A dilute three-dimensional Bose gas with three repulsive steps

Spinless bosons fill space, with ħ = mass = 1 and a pair potential v(r) that is 4 up to r = 0.2, 2.25 up to r = 0.7, 0.25 up to r = 1 and 0 beyond. We bound the ground-state energy per particle, e, in the thermodynamic limit, at the densities n = 0.0005, n = 10⁻⁸, n = 5×10⁻¹² and n = 2×10⁻¹⁴.

Bounds on e are rounded outwards (lower ones down, upper ones up), and the gaps between them come from the printed numbers. Each k² is rounded down.

Solve ∇²f = vf outwards, with sinh(κr)/r and cosh(κr)/r, κ = √v: κ = 2 gives f′/f = 0.2639 at r = 0.2, κ = 1.5 gives f′/f = 0.4967 at r = 0.7 and κ = 0.5 gives f′/f = 0.2711 at r = 1. Matching 1 − a/r gives the scattering length a = 0.2711/1.2711 = 0.2133. Energies marked * are in units of the dilute limit, 2πna. The mean field would give e* ≤ 1.485.

Dyson's lemma. If −∇²f + vf = k²f has f > 0 and f′ ≥ 0 up to R, then integrating along rays in the other particles' Voronoi cells gives H ≥ k²X/2, where X counts the particles with a neighbour within R. The others form a packing, so their share is at most √2/(nR³) (Hales), and e ≥ k²(1 − share)/2.

From above, take such an f with f′(b) just above 0, scaled to 1 from b on. Its product over pairs has e = (n/2)∫g(v − ½∇²ln f) (Jackson–Feenberg). The bracket is nonnegative, and as f ≤ 1 the pair distribution obeys g ≤ f²/(1 − h)², with h = n∫(1 − f²). So e ≤ e₂/(1 − h)², where e₂ = (n/2)∫(f′² + vf²).

Quantity | n = 0.0005 | n = 10⁻⁸ | n = 5×10⁻¹² | n = 2×10⁻¹⁴
na³ | 4.85×10⁻⁶ | 9.70×10⁻¹¹ | 4.85×10⁻¹⁴ | 1.94×10⁻¹⁶
R | 17 | 640 | 8800 | 55000
k² | 0.000133 | 2.44×10⁻⁹ | 9.38×10⁻¹³ | 3.84×10⁻¹⁵
packed share | 0.5757 | 0.539 | 0.415 | 0.425
e* ≥ | 0.0421 | 0.0419 | 0.0409 | 0.0411
b | 6 | 200 | 3000 | 20000
h | 0.00974 | 0.000215 | 0.0000242 | 4.29×10⁻⁶
e₂* | 1.0443 | 1.0013 | 1.0001 | 1.0000
e* ≤ | 1.0650 | 1.0018 | 1.0002 | 1.0001

Cells (Lieb–Yngvason). In Neumann cells of side ℓ, keep a share η of the kinetic energy, with gap Δ = ηπ²/(2ℓ²), and turn the rest into UX, with U = (1 − η)k²/2. In the constant state |0⟩ of p particles, let q be the chance that a pair is within R, and q₀ ≤ 1 its value without walls. Then ⟨X⟩ ≥ x = p(q/q₀)(1 − (1 − q₀)^(p−1)), and counting pairs gives ⟨X²⟩/⟨X⟩ ≤ w = min(p, p(p − 1)q[2 + (p − 2)(4q₀ + (p − 3)q)]/x). Since X ≥ X|0⟩⟨0|X/⟨X⟩, the cell's energy Eₚ is at least the smaller root of E² − (Δ + Uw)E + ΔUx, and E₁ = 0. If Eₚ ≥ μp − c up to a p at which Eₚ ≥ μp, superadditivity extends that to all p, and e ≥ μ − c/(nℓ³). The tables show a few p, and their x, w and Eₚ* use unrounded inputs.

n = 0.0005: ℓ = 16, R = 6.8, k² = 0.00215 and η = 0.27 give Δ* = 7.77, U* = 1.17 and q = 0.1890. Take μ* = 0.3627.
p | 2 | 4 | 6
x | 0.3780 | 1.617 | 3.020
w | 2.000 | 4.000 | 6.000
Eₚ* | 0.3525 | 1.322 | 2.178
Eₚ* − μ*p | −0.3729 | −0.1288 | 0.0018
The worst of all p ≤ 6 is p = 2, so e* ≥ 0.3627 − 0.3729/2.048, which certifies 0.180.

n = 10⁻⁸: ℓ = 960, R = 150, k² = 1.9×10⁻⁷ and η = 0.18 give Δ* = 71.9, U* = 5.81 and q = 0.01332. Take μ* = 0.9329.
p | 2 | 4 | 9 | 17 | 25
x | 0.02663 | 0.1573 | 0.9069 | 3.219 | 6.680
w | 2.000 | 2.189 | 3.179 | 6.476 | 12.21
Eₚ* | 0.1335 | 0.7841 | 4.410 | 14.10 | 23.37
Eₚ* − μ*p | −1.7323 | −2.9475 | −3.9861 | −1.7593 | 0.0475
The worst of all p ≤ 25 is p = 9, so e* ≥ 0.9329 − 3.9861/8.84736, which certifies 0.482.

n = 5×10⁻¹²: ℓ = 17000, R = 1600, k² = 1.56×10⁻¹⁰ and η = 0.098 give Δ* = 250, U* = 10.5 and q = 0.003134. Take μ* = 1.331.
p | 2 | 12 | 25 | 50 | 74
x | 0.006268 | 0.4066 | 1.807 | 7.069 | 14.97
w | 2.000 | 2.464 | 4.066 | 10.58 | 21.52
Eₚ* | 0.06074 | 3.925 | 17.22 | 62.05 | 106.2
Eₚ* − μ*p | −2.60126 | −12.047 | −16.055 | −4.5 | 7.706
The worst of all p ≤ 74 is p = 25, so e* ≥ 1.331 − 16.055/24.565, which certifies 0.677.

n = 2×10⁻¹⁴: ℓ = 130000, R = 8700, k² = 9.71×10⁻¹³ and η = 0.062 give Δ* = 675, U* = 17.0 and q = 0.001163. Take μ* = 1.530.
p | 2 | 21 | 43 | 102 | 161
x | 0.002326 | 0.4827 | 2.047 | 11.26 | 27.16
w | 2.000 | 2.523 | 4.220 | 14.92 | 35.32
Eₚ* | 0.03764 | 7.798 | 32.90 | 170.4 | 329.5
Eₚ* − μ*p | −3.02236 | −24.332 | −32.89 | 14.34 | 83.17
The worst of all p ≤ 161 is p = 43, so e* ≥ 1.530 − 32.89/43.94, which certifies 0.781.

Result | n = 0.0005 | n = 10⁻⁸ | n = 5×10⁻¹² | n = 2×10⁻¹⁴
e* ≥, cells reoptimized for Temple's Ux(Δ − Uw)/(Δ − Ux) | 0.161 | 0.461 | 0.666 | 0.778
best gap/upper bound | 83% | 52% | 32% | 22%